Carrying a lower bound's operators from one molecule to another: 4 electrons in 4 orbitals of fulminic acid with its C–N bond stretched to 1.55 Å

Fulminic acid (CHNO, SMILES C#[N+][O-]), with its C–N bond stretched from 1.15 to 1.55 Å. It lies along z. Bond lengths in Å: N–O 1.18. We keep 4 electrons in 4 localized RHF/cc-pVDZ orbitals, and freeze the other 18. Filled in the mean field: 1 = πx(C–N), 2 = πy(C–N). Empty: 3 = πy*(C–N–O), 4 = πx*(C–N–O).

Let a_p and b_p remove an up and a down electron from orbital p, and E_pq = a_p†a_q + b_p†b_q. Then H = Σ h_pq E_pq + ½ Σ (pq|rs) (E_pq E_rs − δ_qr E_ps) is defined by these rounded integrals, with h_pq = h_qp and (pq|rs) = (qp|rs) = (rs|pq). Any others are set to zero. That can drop small repulsion integrals. With that and the rounding, this H is only a model of the active space. Energies are in millihartree.
h11 = −1758, h22 = −1758, h33 = −1476, h44 = −1476, h14 = 84, h23 = 84
(11|11) = 463, (11|22) = 428, (11|33) = 420, (11|44) = 450, (22|22) = 463, (22|33) = 450, (22|44) = 420, (33|33) = 477, (33|44) = 444, (44|44) = 477
(12|12) = 18, (13|13) = 13, (14|14) = 147, (23|23) = 147, (24|24) = 13, (34|34) = 17
(11|14) = −31, (11|23) = −28, (22|14) = −28, (22|23) = −31, (33|14) = −46, (33|23) = −51, (44|14) = −51, (44|23) = −46
(12|34) = 15, (13|24) = 13, (13|34) = −2, (14|23) = 121, (24|34) = −2

E₀ is the lowest energy of this finite-basis H for 4 electrons with total spin 0. ⟨H⟩ is linear in the moments γ_pq = ⟨E_pq⟩ and Γ(pq|rs) = ⟨E_pq E_rs⟩ − δ_qr γ_ps, the spin-free one- and two-electron reduced density matrices (RDMs). As H is real, we can take the state to be real, with γ_pq = γ_qp and Γ(pq|rs) = Γ(rs|pq) = Γ(qp|sr). Minimizing ⟨H⟩ over all values of the moments that meet a chosen set of necessary conditions is a semidefinite program, and gives a lower bound (the variational 2-RDM method, or bootstrap).

Our operators are the excitations E_pq, the triplet excitations M_pq = √6 b_p†a_q, the singlet pairs S_pq = b_q a_p + b_p a_q, the triplet pairs T_pq = √6 a_q a_p, the hole pairs S† and T†, and c_p = √2 a_p and c†. The square roots only clear fractions. Averaging a state over all directions of its spin leaves γ and Γ unchanged, so we always do so, for trial states too. Then γ and Γ determine the averages of our operators' products. Normal ordering gives
⟨E_pq†E_rs⟩ = δ_pr γ_qs + Γ(qp|rs)
⟨M_pq†M_rs⟩ = 3δ_pr γ_qs − Γ(qp|rs) − 2Γ(qs|rp)
⟨S_pq†S_rs⟩ = Γ(pr|qs) + Γ(ps|qr)
⟨T_pq†T_rs⟩ = Γ(pr|qs) − Γ(ps|qr)
For holes, add 2δ_pq w_rs + 2δ_rs w_pq − δ_ps w_rq − δ_rq w_ps to each Γ(pq|rs), where w = δ − γ.

The N-representability conditions that we impose are:
- Sum rules, two for the number of electrons and one for the total spin: Σ γ_pp = 4, Σ_r Γ(pq|rr) = 3γ_pq and Σ_r Γ(pr|rq) = 0.
- Box bounds: 0 ≤ γ_pp ≤ 2, 0 ≤ Γ(pp|qq) ≤ 4, and any other γ is within ±1 and Γ within ±2.
- ⟨A†A⟩ ≥ 0 for each single operator A above.
- The square O†O has ⟨O†O⟩ ≥ 0 for every real combination O of the operators in a chosen basis, so that their moment matrix ⟨A†B⟩ is positive semidefinite. It has a block for each type of operator, and the constant 1 counts as type E. Complete blocks give the P (S, T), Q (S†, T†) and G (E, M) conditions.

This H is small enough to diagonalize, so we do that first. To make a trial state, we take the main kets of the exact lowest state, and optimize and round their amplitudes. This trial state, which we don't normalize, gives an upper bound. In its kets, pq creates the singlet pair a_p†b_q† + a_q†b_p†, and pp creates a_p†b_p†.
ψ = 100|11 22⟩ − 18|11 33⟩ − 18|22 44⟩ + 7|33 44⟩ − 6|14 23⟩ + 5|12 34⟩ − 3|11 44⟩ − 3|22 33⟩
Its energy is U ≈ −4526.195, and its correlation energy, counted from its first ket, is 96. The orbitals hold 1.90, 1.90, 0.10 and 0.10 electrons. By the gap we mean U minus the lower bound, and by a gain or loss a rise or fall of the lower bound. We also solve with complete blocks beforehand, and use that bound and E₀ to judge our progress and decide when to stop.

We start with an empty basis. The bound is then −6680.

At each step we look for single operators or small groups that would rule out the current minimizer, and shortlist them, mainly by cheap estimates that use ψ. We try each candidate by solving again, and keep the one that raises the bound most per operator. Those that we show or work through are picked afterwards: the winner, and a sample that favours large gains and violations. Choices are made before rounding, and ties or very near ties are broken arbitrarily. Gains, losses and computed bounds follow from the rounded gaps, so a very small gain or loss shows as zero. Moments, matrix entries, weights and other diagnostics are each rounded from unrounded values, so they can disagree in the last digits, or show as zero when small. Numbers are computed in floating point unless they are called proved. Proved bounds are rounded outwards, and the windows between them come from the printed numbers, as do percentages. By the minimizer we mean the optimal moments, taken near their analytic centre if they aren't unique.

In tables, O combines the new operators, and perhaps some already in the basis, so that its square has a negative average at the minimizer.

Steps 1 to 12, showing only what we keep:
step | gap | add | O | ⟨O†O⟩ | in ψ | gain
1 | 2154 | E14, E23, E32, E33 | E33 − 0.9 E14 − 0.9 E23 − 0.8 E32 | −20 | 0.8 | 1273
2 | 881 | E41 | E14 + E41 + 0.9 E23 | −3.4 | 1.0 | 314
3 | 567 | E44 | E44 − 0.7 E14 − 0.6 E41 | −5.7 | 0.63 | 145
4 | 422 | S14, S23 | S14 + S23 | −7.4 | 0.07 | 96
5 | 326 | S11†, S22†, S33†, S44† | S11† + S22† + 0.7 S33† + 0.7 S44† | −24 | 1.8 | 123
6 | 202.5 | T13, T24 | T13 + T24 | −3.9 | 0.05 | 59.0
7 | 143.5 | M14, M32 | M14 − 0.6 M32 | −3.4 | 1.9 | 42.2
8 | 101.3 | S33, S44 | S33 − 0.8 S14 + 0.7 S44 | −11 | 0.3 | 36.8
9 | 64.5 | M11 | M11 − 0.7 M32 | −5.6 | 2.8 | 14.2
10 | 50.3 | M33 | M14 + M33 | −7.6 | 0.31 | 9.4
11 | 40.9 | S12†, S34† | S12† + 0.5 S34† | −0.60 | 0.21 | 19.3
12 | 21.64 | T14, T23 | T14 + T23 | −7.8 | <0.01 | 7.82

With 24 operators added, the gap is 13.82. We stop here, and accept this gap against the 4.95 that complete blocks would leave. We try removing each operator in turn, but drop none.

The dual solution is a certificate: it writes ⟨H⟩ as the bound plus nonnegative terms, such as weighted squares. A term's slack is its value in ψ, so the slacks add up to the gap and show where the bound, or ψ, falls short. In a tight certificate, an operator's square can therefore have a large weight only if the operator nearly annihilates ψ. A certificate's split into squares isn't unique, so squares that we quote in different places can come from different splits.

The sum-of-squares certificate for the conditions that we chose, rounded to rational numbers and verified in exact arithmetic, proves E₀ ≥ −4540.02. These are some of its main squares:
weight | operator | slack
167 | E23 + 0.69 E14 + 0.33 E41 + 0.33 E32 + … | 3.3
71 | E14 + 0.21 E41 + 0.21 E32 + 0.09 E44 + … | 1.1
43 | S11† + 0.23 S44† + 0.1 S22† + 0.07 S33† | 0.6
42 | S22† + 0.21 S33† + 0.05 S44† | 0.4
To see why E23 and E32 go together, note that E23|11 33⟩ = E32|11 22⟩. These kets have amplitudes −18 and 100 in ψ, so they cancel in E23 + 0.18 E32. Its square averages to 0.056 in ψ, against 0.12 for E23 alone.
Note that E14|22 44⟩ = E41|11 22⟩. These kets have amplitudes −18 and 100 in ψ, so they cancel in E14 + 0.18 E41. Its square averages to 0.056 in ψ, against 0.12 for E14 alone.
Note that S11†|22 44⟩ = S44†|11 22⟩. These kets have amplitudes −18 and 100 in ψ, so they cancel in S11† + 0.18 S44†. Its square averages to 0.0085 in ψ, against 0.14 for S11† alone.

With the trial state, we have proved −4540.02 ≤ E₀ ≤ −4526.19, a window of 13.83, or 14% of ψ's correlation energy. Our earlier diagonalization gave E₀ ≈ −4526.55, so the lower bound is off by 13.47 and the upper by 0.36.

The next molecule: [3]dendralene (C₆H₈, SMILES C=CC(=C)C=C, with its heavy atoms numbered from the left), with its C3–C4 bond stretched from 1.34 to 1.85 Å. Bond lengths in Å: C1–C2 1.33. We keep 4 electrons in 4 localized RHF/6-31G orbitals, and freeze the other 40. Filled in the mean field: 1 = π(C1–C2), 2 = π(C3–C4). Empty: 3 = π*(C3–C4), 4 = π*(C1–C2). We choose molecules whose active orbitals, when localized, have the same pattern of σ and π bonds, if any. We number each one's orbitals to match the last as well as we can, by their integrals and mean-field density, and carry each operator over by those numbers. H now has these integrals:
h11 = −1231, h22 = −1057, h33 = −919, h44 = −917, h12 = −64, h13 = −1, h14 = 72, h23 = −78, h24 = 23, h34 = 33
(11|11) = 437, (11|22) = 204, (11|33) = 227, (11|44) = 451, (22|22) = 374, (22|33) = 392, (22|44) = 208, (33|33) = 441, (33|44) = 231, (44|44) = 489
(12|12) = 9, (13|13) = 16, (14|14) = 132, (23|23) = 135, (24|24) = 14, (34|34) = 13
(11|13) = −41, (11|14) = −6, (11|23) = 47, (11|24) = −40, (11|34) = 19, (22|12) = 11, (22|13) = 33, (22|14) = −32, (22|23) = −11, (22|24) = 33, (33|12) = 20, (33|13) = 37, (33|14) = −40, (33|23) = 29, (33|24) = 33, (33|34) = 9, (44|13) = −44, (44|14) = −3, (44|23) = 44, (44|24) = −44, (44|34) = 20
(12|13) = 4, (12|14) = −24, (12|23) = 24, (12|24) = 2, (12|34) = 8, (13|23) = 2, (13|24) = 12, (13|34) = −3, (14|23) = −4, (14|24) = −10, (14|34) = −27, (23|24) = −13, (23|34) = 29, (24|34) = −3

As before, we first diagonalize H, solve with complete blocks, and make a trial state:
ψ = 200|11 22⟩ − 65|11 33⟩ − 39|22 44⟩ + 14|11 34⟩ + 12|33 44⟩ − 11|13 24⟩ − 7|12 44⟩ + 6|11 23⟩ − 5|14 23⟩ − 4|11 44⟩ − 3|12 33⟩ − 3|13 22⟩ + 3|13 44⟩ + 3|22 34⟩ − 2|24 33⟩
Its energy is U ≈ −3041.331, and its correlation energy, counted from its first ket, is 74. The orbitals hold 1.92, 1.78, 0.21 and 0.09 electrons.

With the same 24 operators, the bound is −5664 and the gap is 2623. This is what removing some of them would lose, for the last H and for this one:
operator | loss before | loss now
E23 | 482 | 20
E44 | 73.8 | 55
M32 | 13.29 | 34
S23 | 118.8 | 96
S44 | 30.4 | 21
S11† | 75.2 | 116
T13 | 57.8 | 147
T24 | 57.8 | 51

Steps 1 to 6, showing only what we keep:
step | gap | add | O | ⟨O†O⟩ | in ψ | gain
1 | 2623 | S23† | S23† + 0.7 S11† + 0.7 S12† | −11 | 0.1 | 980
2 | 1643 | E13 | E13 + 0.7 E33 − 0.7 E44 | −5.5 | 0.27 | 558
3 | 1085 | S24† | S24† − 0.7 S11† − 0.7 S23† | −10 | 0.2 | 413
4 | 672 | M12 | M12 + 0.9 M14 | −14 | 0.4 | 254
5 | 418 | S13† | S13† + S22† | −6.2 | 0.44 | 214
6 | 203.6 | S34 | S14 − 0.9 S34 | −2.9 | 0.04 | 85.1

Step 7. The gap is 118.5. We try 34 candidates.
As a check, we then solve for each operator not yet in block E, with these gains: the constant → 1.8; E11 → 2.3; E12 → 21.2; E21 → 18.3; E22 → 4.4; E24 → 31.1; E31 → 1.2; E34 → 13.0; E42 → 25.7; E43 → 17.8.
And for each not yet in block M: M13 → 2.0; M21 → 0.6; M22 → 0.6; M23 → 0.0; M24 → 25.0; M31 → 0.5; M34 → 21.6; M41 → 6.2; M42 → 13.7; M43 → 1.7; M44 → 0.6.
And for each not yet in block S: S11 → 16.6; S12 → 10.2; S13 → 4.9; S22 → 21.1; S24 → 24.4.
And for each not yet in block S†: S14† → 28.5.
And for each not yet in block T: T12 → 22.7; T34 → 27.8.
The best of these is also the best of our candidates. We keep E24, which moves an electron from π*(C1–C2) to π(C3–C4). Note that E24|11 34⟩ = E23|11 33⟩. These kets have amplitudes 14 and −65 in ψ, so they cancel in E24 + 0.22 E23. Its square averages to 0.021 in ψ, against 0.031 for E24 alone. The new certificate has E24 in the square of E24 + 0.87 E13 + 0.42 E23 + 0.4 E33 + …, with weight 19, and its cross terms with E24 supply 16 of the coefficient 66 of Γ(24|33) in ⟨H⟩.

If a square averages to −v at the minimizer, forcing it up to zero should raise the bound by about kv²/2, where k is its stiffness. A new operator often gains more than that, since it allows other squares too. One extra solve gives the stiffness of every square: 1/k = gᵀ(∇²Φ)⁻¹g, where g is the gradient of that average with respect to the independent moments, and Φ = −μ Σ log det is the interior-point solver's barrier, summed over the blocks and scalar inequalities, at the central path's point with μ = gap/200.

Step 8. The gap is 87.4. We try 31 candidates, and show 8.
(a) The minimizer has Γ(12|42) = −2 (0.00 in ψ; coefficient 4 in ⟨H⟩, counting every term with this moment), γ22 = 1.54, γ44 = 0.34, Γ(12|21) = −1.24 and Γ(24|42) = −0.25. For O = E12 + E24,
⟨O†O⟩ = [γ22 + Γ(12|21)] + [γ44 + Γ(24|42)] + 2Γ(12|42) = 0.30 + 0.09 − 4.00 = −3.61, against 0.12 in ψ.
Adding E12 would give the enlarged matrix the lowest eigenvalue −1.9, whose eigenvector's square has stiffness 33, which suggests a gain of 60. It gains 11.1.
(b) The minimizer has γ11 = 1.70, Γ(11|44) = 0.11, Γ(14|41) = −0.07 and Γ(22|22) = 1.47. For O = S14† + 0.9 S22†,
⟨O†O⟩ = [2 − γ11 − γ44 + Γ(11|44) + Γ(14|41)] + 0.81[4 − 4γ22 + 2Γ(22|22)] + 3.6Γ(12|42) = 0.00 + 0.63 − 7.20 = −6.57, against 0.34 in ψ.
Adding S14† would give eigenvalue −3.8 and stiffness 10, so we expect 72. It gains 28.1.
Gains from other candidates: E22 → 6.9; M24 → 10.6; M43 → 3.0; S11 → 14.9; S22 → 20.0; S24 → 8.3.
We keep S14†, which puts a singlet pair into π(C1–C2) and π*(C1–C2). Since S14† puts an electron into the nearly full π(C1–C2), it nearly annihilates ψ, and its square averages to only 0.0014 there. The new certificate has S14† in the square of S14† + 0.36 S23† + 0.13 S11† − 0.12 S12† + …, with weight 148, and its cross terms with S14† supply −36 of the coefficient −48 of Γ(12|41) in ⟨H⟩.

Step 9. The gap is 59.3. We try 27 candidates, and show 10.
Slack in each block or other part of the certificate, leaving out any that rounds to zero: E 20, S 8, S† 29, T 2.
Terms with most slack, taking at most one from each block: the square of E44 − 0.96 E33 − 0.58 E24 − 0.46 E13 + … with weight 29 has 15; the square of S11† − 0.61 S23† − 0.55 S13† + 0.47 S44† + … with weight 52 has 14; the square of S44 + 0.5 S14 + 0.21 S34 + 0.08 S23 + … with weight 43 has 6.
(a) The minimizer has Γ(14|34) = 0.43 (0.02 in ψ; coefficient −54 in ⟨H⟩), Γ(11|33) = 0.57, Γ(13|31) = −0.20 and Γ(44|44) = 0.02. For O = S44 − 0.8 S13,
⟨O†O⟩ = 2Γ(44|44) + 0.64[Γ(11|33) + Γ(13|31)] − 3.2Γ(14|34) = 0.04 + 0.24 − 1.38 = −1.10, against 0.24 in ψ.
Adding S13 would give eigenvalue −0.70 and stiffness 29, so we expect 7.1. It gains 6.4.
(b) The minimizer has Γ(24|33) = −0.13 (0.00 in ψ; coefficient 66 in ⟨H⟩) and Γ(13|24) = −0.52 (−0.15 in ψ; coefficient 24 in ⟨H⟩). For A = T23, B = T34 and C = T12,
⟨A†A⟩ = Γ(22|33) − Γ(23|32) = 0.05
⟨A†B⟩ = Γ(23|34) − Γ(24|33) = 0.17, ⟨B†B⟩ = Γ(33|44) − Γ(34|43) = 0.11
⟨A†C⟩ = Γ(12|23) − Γ(13|22) = 0.39, ⟨B†C⟩ = Γ(13|24) − Γ(14|23) = −0.67, ⟨C†C⟩ = Γ(11|22) − Γ(12|21) = 4.47
So O = A − B − 0.2C has ⟨O†O⟩ = −0.43, against 0.15 in ψ.
Adding T12 and T34 would give eigenvalue −0.42 and stiffness 26, so we expect 2.3. They gain 6.1, and separately they gain 0.9 and 2.1.
(c) The minimizer has Γ(23|43) = −0.38 (0.00 in ψ; coefficient 58 in ⟨H⟩), Γ(24|43) = −0.25 (0.00 in ψ; coefficient −6 in ⟨H⟩), γ33 = 0.31, γ34 = −0.14, γ44 = 0.24, Γ(23|32) = −0.01, Γ(23|42) = 0.06, Γ(24|42) = −0.13 and Γ(34|43) = 0.14. For O = E24 + E34 + 0.9 E23,
⟨O†O⟩ = [γ44 + Γ(24|42)] + [γ44 + Γ(34|43)] + 0.81[γ33 + Γ(23|32)] + 2Γ(24|43) + 1.8[γ34 + Γ(23|42)] + 1.8Γ(23|43) = 0.11 + 0.38 + 0.24 − 0.50 − 0.14 − 0.68 = −0.59, against 0.21 in ψ.
Adding E34 would give eigenvalue −0.36 and stiffness 140, so we expect 9.1. It gains 11.5.
Gains from other candidates: E22 → 4.6; E31 → 2.6; E42 → 2.6; M13 → 3.7; M43 → 6.6; S11 → 9.7; S24 → 9.4.
We keep E34, which moves an electron from π*(C1–C2) to π*(C3–C4). The new certificate has E34 in the square of E23 + 0.79 E24 − 0.57 E14 + 0.51 E34 + …, with weight 27, and its cross terms with E34 supply 27 of the coefficient 58 of Γ(23|43) in ⟨H⟩.

Step 10. The gap is 47.8. We try 21 candidates, and show 9.
(a) The minimizer has Γ(14|14) = −0.50 (−0.37 in ψ; coefficient 132 in ⟨H⟩), Γ(44|44) = 0.03 (0.08 in ψ) and Γ(11|11) = 1.70. For O = S44 + 0.3 S11,
⟨O†O⟩ = 2Γ(44|44) + 0.18Γ(11|11) + 1.2Γ(14|14) = 0.06 + 0.31 − 0.60 = −0.23, against 0.057 in ψ.
Adding S11 would give eigenvalue −0.26 and stiffness 270, so we expect 9.1. It gains 10.0.
(b) The minimizer has Γ(13|44) = 0.09 (0.00 in ψ; coefficient −88 in ⟨H⟩) and Γ(34|43) = 0.19 (0.01 in ψ; coefficient 13 in ⟨H⟩). For A = T14, B = T34 and C = T13,
⟨A†A⟩ = Γ(11|44) − Γ(14|41) = 0.07
⟨A†B⟩ = Γ(13|44) − Γ(14|43) = 0.09, ⟨B†B⟩ = Γ(33|44) − Γ(34|43) = 0.05
⟨A†C⟩ = Γ(11|34) − Γ(13|41) = −0.20, ⟨B†C⟩ = Γ(13|34) − Γ(14|33) = 0.10, ⟨C†C⟩ = Γ(11|33) − Γ(13|31) = 0.79
So O = A − 0.9B + 0.3C has ⟨O†O⟩ = −0.15, against 0.032 in ψ.
Adding T34 would give eigenvalue −0.11 and stiffness 110, so we expect 0.7. It gains 1.2.
(c) The minimizer has Γ(14|34) = 0.33 (0.02 in ψ; coefficient −54 in ⟨H⟩), Γ(11|33) = 0.56 and Γ(13|31) = −0.23. For O = S44 − 0.8 S13,
⟨O†O⟩ = 2Γ(44|44) + 0.64[Γ(11|33) + Γ(13|31)] − 3.2Γ(14|34) = 0.06 + 0.21 − 1.06 = −0.79, against 0.24 in ψ.
Adding S13 would give eigenvalue −0.52 and stiffness 14, so we expect 1.9. It gains 3.7.
Gains from other candidates: the constant → 1.5; E11 → 2.7; E31 → 3.6; E42 → 5.0; E43 → 4.6; M43 → 2.5.
We keep S11, which takes a singlet pair from π(C1–C2). Note that S44|22 44⟩ = S11|11 22⟩. These kets have amplitudes −39 and 200 in ψ, so they cancel in S44 + 0.2 S11. Its square averages to 0.013 in ψ, against 0.15 for S44 alone. The new certificate has S11 in the square of S44 + 0.54 S14 + 0.2 S11 + 0.2 S34 + …, with weight 44, and its cross terms with S11 supply 36 of the coefficient 132 of Γ(14|14) in ⟨H⟩.

With 10 operators added, the gap is 37.8. We stop here to keep the program small. We try removing each operator in turn, and drop M11, M12, M14, M32 and M33, which add little. The gap is then 37.8.

The sum-of-squares certificate for the conditions that we chose, rounded to rational numbers and verified in exact arithmetic, proves E₀ ≥ −3079.2. These are some of its main squares:
weight | operator | slack
71 | S11† − 0.34 S13† + 0.3 S44† − 0.18 S24† + … | 4.0
63 | S22† + 0.42 S33† + 0.29 S24† + 0.25 S13† + … | 2.9
38 | E23 + 0.59 E24 + 0.39 E34 − 0.39 E14 + … | 3.4
36 | S44 + 0.37 S23 + 0.35 S34 + 0.2 S11 + … | 0.2
Since E24 takes an electron from the nearly empty π*(C1–C2), it nearly annihilates ψ, and its square averages to only 0.031 there.

With the trial state, we have proved −3079.2 ≤ E₀ ≤ −3041.3, a window of 37.9, or 51% of ψ's correlation energy. Our earlier diagonalization gave E₀ ≈ −3041.5, so the lower bound is off by 37.7 and the upper by 0.2.

The next molecule: The molecule C₃H₅NO (SMILES CC(=N)C=O, with its heavy atoms numbered from the left), with the three bonds at C2 each 16° out of plane. Bond lengths in Å: C2–N 1.26; C4–O 1.20. We keep 4 electrons in 4 localized RHF/6-31G orbitals, and freeze the other 34. Filled in the mean field: 1 = π(C4–O), 2 = π(C2–N). Empty: 3 = π*(C2–N), 4 = π*(C4–O). H now has these integrals:
h11 = −1522, h22 = −1388, h33 = −1049, h44 = −1160, h12 = −43, h13 = 1, h14 = 19, h23 = −32, h24 = −25, h34 = −61
(11|11) = 571, (11|22) = 210, (11|33) = 214, (11|44) = 522, (22|22) = 482, (22|33) = 500, (22|44) = 250, (33|33) = 545, (33|44) = 253, (44|44) = 556
(12|12) = 5, (13|13) = 5, (14|14) = 161, (23|23) = 157, (24|24) = 15, (34|34) = 8
(11|12) = 8, (11|13) = −29, (11|14) = −96, (11|23) = 27, (11|24) = 40, (11|34) = 5, (22|12) = −9, (22|13) = 21, (22|14) = 41, (22|23) = −24, (22|24) = −38, (22|34) = −4, (33|12) = −9, (33|13) = 23, (33|14) = 39, (33|23) = −9, (33|24) = −43, (33|34) = −8, (44|12) = 18, (44|13) = −22, (44|14) = 2, (44|23) = 32, (44|24) = 45, (44|34) = −4
(12|14) = 17, (12|23) = 14, (12|24) = 6, (12|34) = −3, (13|14) = 11, (13|23) = −10, (13|24) = −6, (14|23) = 3, (14|24) = 5, (14|34) = −13, (23|24) = 7, (23|34) = −29

As before, we first diagonalize H, solve with complete blocks, and make a trial state:
ψ = 200|11 22⟩ − 41|11 33⟩ − 39|22 44⟩ + 8|33 44⟩ + 7|14 22⟩ − 5|12 33⟩ − 5|22 34⟩ − 4|11 34⟩ + 4|13 24⟩ − 3|11 24⟩ + 2|24 33⟩ + |14 23⟩ − |14 33⟩
Its energy is U ≈ −4002.707, and its correlation energy, counted from its first ket, is 66. The orbitals hold 1.92, 1.92, 0.09 and 0.08 electrons, each rounded separately.

With the same 29 operators, the bound is −4027.73 and the gap is 25.02. This is what removing some of them would lose, for the last H and for this one:
operator | loss before | loss now
E23 | 23.9 | 13.2
E33 | 75.4 | 92.4
S14 | 12.7 | 5.1
S33 | 4.3 | 2.45
S34 | 3.1 | 1.01
S12† | 269 | 118.8
S13† | 182.6 | 71.7
S23† | 183.8 | 15.0
T13 | 4.2 | 2.24

Step 1. The gap is 25.02. We try 22 candidates, and show 10.
Terms with most slack: the square of E33 − 0.99 E24 − 0.96 E44 + 0.49 E13 + … with weight 40 has 12; the square of S11† + 0.65 S22† − 0.51 S13† − 0.39 S23† + … with weight 33 has 5.
(a) The minimizer has Γ(33|44) = 0.15 (0.01 in ψ) and Γ(24|42) = −0.14 (−0.07 in ψ; coefficient 15 in ⟨H⟩). For A = E24, B = E33, C = E44 and D = E11,
⟨A†A⟩ = γ44 + Γ(24|42) = 0.019
⟨A†B⟩ = Γ(24|33) = 0.0103, ⟨B†B⟩ = γ33 + Γ(33|33) = 0.140
⟨A†C⟩ = Γ(24|44) = −0.020, ⟨B†C⟩ = Γ(33|44) = 0.155, ⟨C†C⟩ = γ44 + Γ(44|44) = 0.243
⟨A†D⟩ = Γ(11|24) = −0.114, ⟨B†D⟩ = Γ(11|33) = 0.228, ⟨C†D⟩ = Γ(11|44) = 0.01, ⟨D†D⟩ = γ11 + Γ(11|11) = 3.63
So O = A − 0.7B + 0.5C + 0.08D has ⟨O†O⟩ = −0.014, against 0.12 in ψ.
Adding E11 would give eigenvalue −0.024 and stiffness 2400, so we expect 0.69. It gains 1.49.
(b) The minimizer has Γ(33|33) = 0.01 (0.08 in ψ), Γ(23|23) = −0.47 (−0.39 in ψ; coefficient 157 in ⟨H⟩) and Γ(22|22) = 1.87. For O = S33 + 0.2 S22,
⟨O†O⟩ = 2Γ(33|33) + 0.08Γ(22|22) + 0.8Γ(23|23) = 0.02 + 0.15 − 0.38 = −0.21, against 0.006 in ψ.
Adding S22 would give eigenvalue −0.23 and stiffness 500, so we expect 13. It gains 10.17.
Gains from other candidates: E42 → 2.32; E43 → 4.08; M11, M13 and M41 → 3.57; M13 and M33 → 2.59; M14 and M43 → 3.80; S13 → 5.06; S24 → 0.76; T34 → 3.60.
We keep S22, which takes a singlet pair from π(C2–N).

Step 2. The gap is 14.85. We try 22 candidates, and show 9.
Terms with most slack: the square of E24 − 0.59 E33 + 0.3 E44 − 0.27 E23 + … with weight 61 has 5.0; the square of S12† − 0.89 S22† + 0.62 S14† + 0.52 S24† + … with weight 27 has 2.1.
(a) The minimizer has Γ(24|33) = 0.11 (0.00 in ψ; coefficient −86 in ⟨H⟩), Γ(23|34) = −0.10 (0.00 in ψ; coefficient −58 in ⟨H⟩), Γ(22|33) = 0.01, Γ(23|32) = −0.01, Γ(33|44) = 0.10 and Γ(34|43) = −0.04. For O = T23 + 0.7 T34,
⟨O†O⟩ = [Γ(22|33) − Γ(23|32)] + 0.49[Γ(33|44) − Γ(34|43)] + 1.4[Γ(23|34) − Γ(24|33)] = 0.02 + 0.07 − 0.29 = −0.20, against 0.011 in ψ.
Adding T34 would give eigenvalue −0.21 and stiffness 200, so we expect 4.4. It gains 7.11.
(b) The minimizer has Γ(14|34) = 0.24 (0.00 in ψ; coefficient −26 in ⟨H⟩), γ33 = 0.13, γ44 = 0.11, Γ(11|44) = 0.02 and Γ(14|41) = 0.00. For O = M43 + 0.9 M14,
⟨O†O⟩ = [3γ33 − 2Γ(33|44) − Γ(34|43)] + 0.81[3γ44 − 2Γ(11|44) − Γ(14|41)] − 5.4Γ(14|34) = 0.23 + 0.23 − 1.30 = −0.84, against 0.42 in ψ.
Adding M14 and M43 would give eigenvalue −0.44 and stiffness 10, so we expect 1.0. They gain 0.86.
(c) The minimizer has Γ(11|33) = 0.17, Γ(13|31) = −0.06 and Γ(44|44) = 0.08. For O = S13 − 0.9 S44,
⟨O†O⟩ = [Γ(11|33) + Γ(13|31)] + 1.62Γ(44|44) − 3.6Γ(14|34) = 0.11 + 0.13 − 0.86 = −0.62, against 0.20 in ψ.
Adding S13 would give eigenvalue −0.41 and stiffness 23, so we expect 1.9. It gains 2.48.
Gains from other candidates: E12 → 3.67; E42 → 1.07; S12 → 1.14; T12 → 0.42; T12† and T14† → 2.99; T12† and T23† → 1.14.
We keep T34, which takes a triplet pair from π*(C2–N) and π*(C4–O).

Step 3. The gap is 7.74. We try 23 candidates, and show 11.
Slack by part: E 0.9, S 1.4, S† 4.3, T 1.1.
(a) The minimizer has Γ(33|44) = 0.109 (0.01 in ψ), γ33 = 0.107, γ44 = 0.088, Γ(33|33) = 0.090, Γ(34|43) = −0.017 and Γ(44|44) = 0.075. For O = M44 + 0.9 M33,
⟨O†O⟩ = [3γ44 − 3Γ(44|44)] + 0.81[3γ33 − 3Γ(33|33)] − 1.8[Γ(33|44) + 2Γ(34|43)] = 0.039 + 0.041 − 0.135 = −0.055, against 0.013 in ψ.
Adding M33 and M44 would give eigenvalue −0.031 and stiffness 330, so we expect 0.16. They gain 0.13.
(b) The minimizer has Γ(24|44) = −0.018 (0.001 in ψ; coefficient 90 in ⟨H⟩), Γ(22|44) = 0.071 (0.15 in ψ), Γ(11|11) = 1.90, Γ(12|14) = −0.013, Γ(14|14) = −0.376 and Γ(24|42) = −0.055. For O = S44 + 0.8 S24 + 0.2 S11,
⟨O†O⟩ = 2Γ(44|44) + 0.64[Γ(22|44) + Γ(24|42)] + 0.08Γ(11|11) + 3.2Γ(24|44) + 0.8Γ(14|14) + 0.64Γ(12|14) = 0.150 + 0.010 + 0.152 − 0.058 − 0.301 − 0.008 = −0.055, against 0.046 in ψ.
Adding S24 would give eigenvalue −0.055 and stiffness 500, so we expect 0.76. It gains 1.69.
(c) The minimizer has Γ(14|34) = 0.090 (0.00 in ψ; coefficient −26 in ⟨H⟩), Γ(11|33) = 0.11 and Γ(13|31) = −0.07. For O = S13 − 0.7 S44,
⟨O†O⟩ = [Γ(11|33) + Γ(13|31)] + 0.98Γ(44|44) − 2.8Γ(14|34) = 0.040 + 0.074 − 0.252 = −0.138, against 0.15 in ψ.
Adding S13 would give eigenvalue −0.15 and stiffness 24, so we expect 0.27. It gains 1.06.
Gains from other candidates: the constant → 0.35; E11 → 0.37; E42 → 0.88; E43 → 0.37; M11 and M22 → 0.13; M14, M41 and M43 → 0.21; M14, M43 and M44 → 0.17; T12 → 0.46.
We keep S24, which takes a singlet pair from π(C2–N) and π*(C4–O).

Step 4. The gap is 6.05. We try 22 candidates, and show 10.
The off-diagonal moments that lower the minimizer's energy most, relative to ψ, are Γ(13|24) = 0.42 (0.07 in ψ; coefficient −12 in ⟨H⟩), Γ(11|13) = 0.06 (0.00 in ψ; coefficient −58 in ⟨H⟩), Γ(11|14) = 0.080 (0.066 in ψ; coefficient −192 in ⟨H⟩) and Γ(14|14) = −0.387 (−0.373 in ψ; coefficient 161 in ⟨H⟩).
add | lowest eigenvector of the enlarged matrix | eigenvalue −v | eigenvector's square in ψ | k | kv²/2 | gain
E31 | E24 − 0.2 E31 + 0.07 E23 − 0.06 E34 + … | −0.072 | 0.063 | 160 | 0.41 | 0.64
E42 | E13 − 0.2 E42 − 0.1 E24 − 0.1 E14 + … | −0.071 | 0.063 | 160 | 0.40 | 0.61
M11, M22 | 0.7 M22 + 0.7 M11 | −0.039 | 0.0065 | 490 | 0.37 | 0.27
M11, M33 | 0.7 M33 − 0.7 M11 | −0.022 | 0.015 | 210 | 0.05 | 0.04
M14, M23, M41 | 0.8 M14 − 0.5 M23 − 0.2 M41 | −0.10 | 0.12 | 56 | 0.28 | 0.34
M14, M41, M43 | 0.7 M14 + 0.6 M43 − 0.2 M41 | −0.23 | 0.11 | 11 | 0.29 | 0.31
M22, M44 | 0.7 M22 − 0.7 M44 | −0.035 | 0.018 | 240 | 0.15 | 0.14
M33, M44 | 0.7 M33 + 0.7 M44 | −0.039 | 0.0068 | 480 | 0.37 | 0.25
S12 | 0.6 S34 + 0.5 S33 − 0.4 S14 − 0.1 S12 + … | −0.016 | 0.024 | 980 | 0.13 | 0.29
S13 | 0.7 S44 − 0.7 S13 + 0.2 S11 + 0.1 S33 + … | −0.18 | 0.040 | 26 | 0.42 | 0.79
We keep S13, which takes a singlet pair from π(C4–O) and π*(C2–N). The new certificate has S13 in the square of S23 + 0.86 S14 − 0.81 S33 − 0.53 S13 + 0.32 S44 + …, with weight 36, and its cross terms with S13 supply −24 of the coefficient −26 of Γ(14|34) in ⟨H⟩.

Steps 5 to 7, showing only what we keep:
step | gap | add | O | ⟨O†O⟩ | in ψ | gain
5 | 5.26 | E31 | E24 − 0.2 E31 | −0.076 | 0.054 | 1.00
6 | 4.26 | S12 | S44 − 0.9 S34 + 0.2 S11 + 0.2 S12 | −0.016 | 0.063 | 0.39
7 | 3.87 | M23, M32, M41 | M23 − 0.2 M32 + 0.1 M41 | −0.055 | 0.045 | 0.93

With 9 operators added, the gap is 2.938. We stop here, and accept this gap against the 0.939 that complete blocks would leave. We try removing each operator in turn, and drop E13, E33 and E34, which add little. The gap is then 2.979.

The sum-of-squares certificate for the conditions that we chose, rounded to rational numbers and verified in exact arithmetic, proves E₀ ≥ −4005.686. These are some of its main squares:
weight | operator | slack
93 | S44 + 0.27 S24 + 0.2 S11 − 0.07 S13 + … | 0.52
91 | S11† + 0.2 S44† + 0.18 S12† + 0.05 S34† + … | 0.07
60 | S33 − 0.22 S24 + 0.21 S22 + 0.18 S13 + … | 0.15
35 | M23 − 0.21 M32 + 0.06 M41 | 0.55

With the trial state, we have proved −4005.686 ≤ E₀ ≤ −4002.706, a window of 2.980, or 4.5% of ψ's correlation energy. Our earlier diagonalization gave E₀ ≈ −4002.996, so the lower bound is off by 2.690 and the upper by 0.290.

Here is a summary, with the gap that each H has if we give it the final basis, or complete blocks:
molecule | gap at first | added | dropped | kept | gap then | with the final basis | with complete blocks
1 | 2154 | 24 | 0 | 24 | 13.82 | 10.23 | 4.95
2 | 2623 | 10 | 5 | 29 | 37.8 | 7.20 | 1.761
3 | 25.02 | 9 | 3 | 35 | 2.979 | 2.979 | 0.939